The curvature of the energy in N for hard-core bosons on a trigonal bipyramid

The bonds ⟨ij⟩ are 1–2, 1–3, 1–4, 1–5, 2–3, 2–4, 2–5, 3–4, 3–5. N bosons, at most one to a site, have H = Σ [V nᵢnⱼ − t(bᵢ†bⱼ + bⱼ†bᵢ)]. With E(N) the lowest eigenvalue, is G = E(N + 1) + E(N − 1) − 2E(N) positive?
  (a) N = 3; t = 3; V = −2
  (b) N = 3; t = 2 on 1–2, 1–3, 2–3 and 3 elsewhere; V = 4 on 1–2, 1–3, 2–3 and 1 elsewhere
  (c) N = 3; t = 2; V = −1

Bounds are rounded outwards (lower ones down, upper ones up). Percentages come from the rounded numbers as printed.

(a) Take N = 2. No off-diagonal element is positive, so by Perron–Frobenius some ground state is nonnegative and has every symmetry. Up to the site permutations (1 2 3), (1 2) and (4 5), the amplitudes (with their weights) are ψ₁ on 11000 (3), ψ₂ on 10010 (6), ψ₃ on 00011 (1). The weight w counts the configurations that share an amplitude. H is symmetric for the squared norm Σ wψ², and ⟨H⟩ = Σ wψ(Hψ)/Σ wψ². On the amplitudes, H acts as
  (Hψ)₁ = −8ψ₁ − 12ψ₂
  (Hψ)₂ = −6ψ₁ − 8ψ₂ − 3ψ₃
  (Hψ)₃ = −18ψ₂
For any positive ψ, the lowest level is a weighted average of the entry-by-entry ratios Hψ/ψ, as the overlap of ψ with that nonnegative ground state shows. So the least ratio is a lower bound (Barta), while ⟨H⟩ is an upper bound. ψ = (19, 16, 16) gives Hψ = (−344, −290, −288), with ratios of about −18.11, −18.125, −18. The least gives E(2) ≥ −145/8 = −18.125, and ⟨H⟩ = (−19608 − 27840 − 4608)/(1083 + 1536 + 256) ≤ −18.1064.

Take N = 3. The amplitudes (with their weights) are ψ₁ on 11100 (1), ψ₂ on 11010 (6), ψ₃ on 10011 (3). Now
  (Hψ)₁ = −6ψ₁ − 18ψ₂
  (Hψ)₂ = −3ψ₁ − 12ψ₂ − 6ψ₃
  (Hψ)₃ = −12ψ₂ − 10ψ₃
ψ = (38, 33, 34) gives Hψ = (−822, −714, −736), with ratios of about −21.63, −21.64, −21.65. The least gives E(3) ≥ −368/17 ≥ −21.6471, and ⟨H⟩ = (−31236 − 141372 − 75072)/(1444 + 6534 + 3468) ≤ −21.6390.

Take N = 4. The amplitudes (with their weights) are ψ₁ on 11110 (2), ψ₂ on 11011 (3). Now
  (Hψ)₁ = −12ψ₁ − 9ψ₂
  (Hψ)₂ = −6ψ₁ − 16ψ₂
ψ = (29, 31) gives Hψ = (−627, −670), with ratios of about −21.62, −21.61. The least gives E(4) ≥ −627/29 ≥ −21.6207, and ⟨H⟩ = (−36366 − 62310)/(1682 + 2883) ≤ −21.6157.

Hence G ≥ −21.6207 − 18.125 − 2·(−21.639) = 3.5323 and G ≤ −21.6157 − 18.1064 − 2·(−21.6471) = 3.5721, a range of 1.1% of the uncertified numerical value 3.556. So G > 0, and at any chemical potential μ strictly between −3.514 and 0.0183, E − μN is lower at N = 3 than at 2 or 4.

(b) Take N = 2. Up to the site permutations (1 2 3), (1 2) and (4 5), the amplitudes (with their weights) are ψ₁ on 11000 (3), ψ₂ on 10010 (6), ψ₃ on 00011 (1). Now
  (Hψ)₁ = −12ψ₂
  (Hψ)₂ = −6ψ₁ − 3ψ₂ − 3ψ₃
  (Hψ)₃ = −18ψ₂
ψ = (14, 15, 21) gives Hψ = (−180, −192, −270), with ratios of about −12.86, −12.8, −12.86. The least gives E(2) ≥ −90/7 ≥ −12.8572, and ⟨H⟩ = (−7560 − 17280 − 5670)/(588 + 1350 + 441) ≤ −12.8247.

Take N = 3. The amplitudes (with their weights) are ψ₁ on 11100 (1), ψ₂ on 11010 (6), ψ₃ on 10011 (3). Now
  (Hψ)₁ = 12ψ₁ − 18ψ₂
  (Hψ)₂ = −3ψ₁ + 2ψ₂ − 6ψ₃
  (Hψ)₃ = −12ψ₂ − 2ψ₃
ψ = (20, 24, 37) gives Hψ = (−192, −234, −362), with ratios of about −9.6, −9.75, −9.78. The least gives E(3) ≥ −362/37 ≥ −9.7838, and ⟨H⟩ = (−3840 − 33696 − 40182)/(400 + 3456 + 4107) ≤ −9.7598.

Take N = 4. The amplitudes (with their weights) are ψ₁ on 11110 (2), ψ₂ on 11011 (3). Now
  (Hψ)₁ = 15ψ₁ − 9ψ₂
  (Hψ)₂ = −6ψ₁ + 4ψ₂
ψ = (19, 31) gives Hψ = (6, 10), with ratios of about 0.32, 0.32. The least gives E(4) ≥ 6/19 ≥ 0.3157, and ⟨H⟩ = (228 + 930)/(722 + 2883) = 1158/3605 ≤ 0.3213.

Hence G ≥ 0.3157 − 12.8572 − 2·(−9.7598) = 6.9781 and G ≤ 0.3213 − 12.8247 − 2·(−9.7838) = 7.0642, a range of 1.2% of the numerical value 7.016. So G > 0, and at any chemical potential μ strictly between 3.0974 and 10.0755, E − μN is lower at N = 3 than at 2 or 4.

(c) Take N = 2. Up to the site permutations (1 2 3), (1 2) and (4 5), the amplitudes (with their weights) are ψ₁ on 11000 (3), ψ₂ on 10010 (6), ψ₃ on 00011 (1). Now
  (Hψ)₁ = −5ψ₁ − 8ψ₂
  (Hψ)₂ = −4ψ₁ − 5ψ₂ − 2ψ₃
  (Hψ)₃ = −12ψ₂
ψ = (33, 28, 29) gives Hψ = (−389, −330, −336), with ratios of about −11.79, −11.79, −11.59. The least gives E(2) ≥ −389/33 ≥ −11.7879, and ⟨H⟩ = (−38511 − 55440 − 9744)/(3267 + 4704 + 841) ≤ −11.7674.

Take N = 3. The amplitudes (with their weights) are ψ₁ on 11100 (1), ψ₂ on 11010 (6), ψ₃ on 10011 (3). Now
  (Hψ)₁ = −3ψ₁ − 12ψ₂
  (Hψ)₂ = −2ψ₁ − 7ψ₂ − 4ψ₃
  (Hψ)₃ = −8ψ₂ − 6ψ₃
ψ = (38, 33, 35) gives Hψ = (−510, −447, −474), with ratios of about −13.42, −13.55, −13.54. The least gives E(3) ≥ −149/11 ≥ −13.5455, and ⟨H⟩ = (−19380 − 88506 − 49770)/(1444 + 6534 + 3675) ≤ −13.5292.

Take N = 4. The amplitudes (with their weights) are ψ₁ on 11110 (2), ψ₂ on 11011 (3). Now
  (Hψ)₁ = −6ψ₁ − 6ψ₂
  (Hψ)₂ = −4ψ₁ − 9ψ₂
ψ = (29, 32) gives Hψ = (−366, −404), with ratios of about −12.62, −12.625. The least gives E(4) ≥ −101/8 = −12.625, and ⟨H⟩ = (−21228 − 38784)/(1682 + 3072) ≤ −12.6234.

Hence G ≥ −12.625 − 11.7879 − 2·(−13.5292) = 2.6455 and G ≤ −12.6234 − 11.7674 − 2·(−13.5455) = 2.7002, a range of 2.1% of the numerical value 2.667. So G > 0, and at any chemical potential μ strictly between −1.7413 and 0.9042, E − μN is lower at N = 3 than at 2 or 4.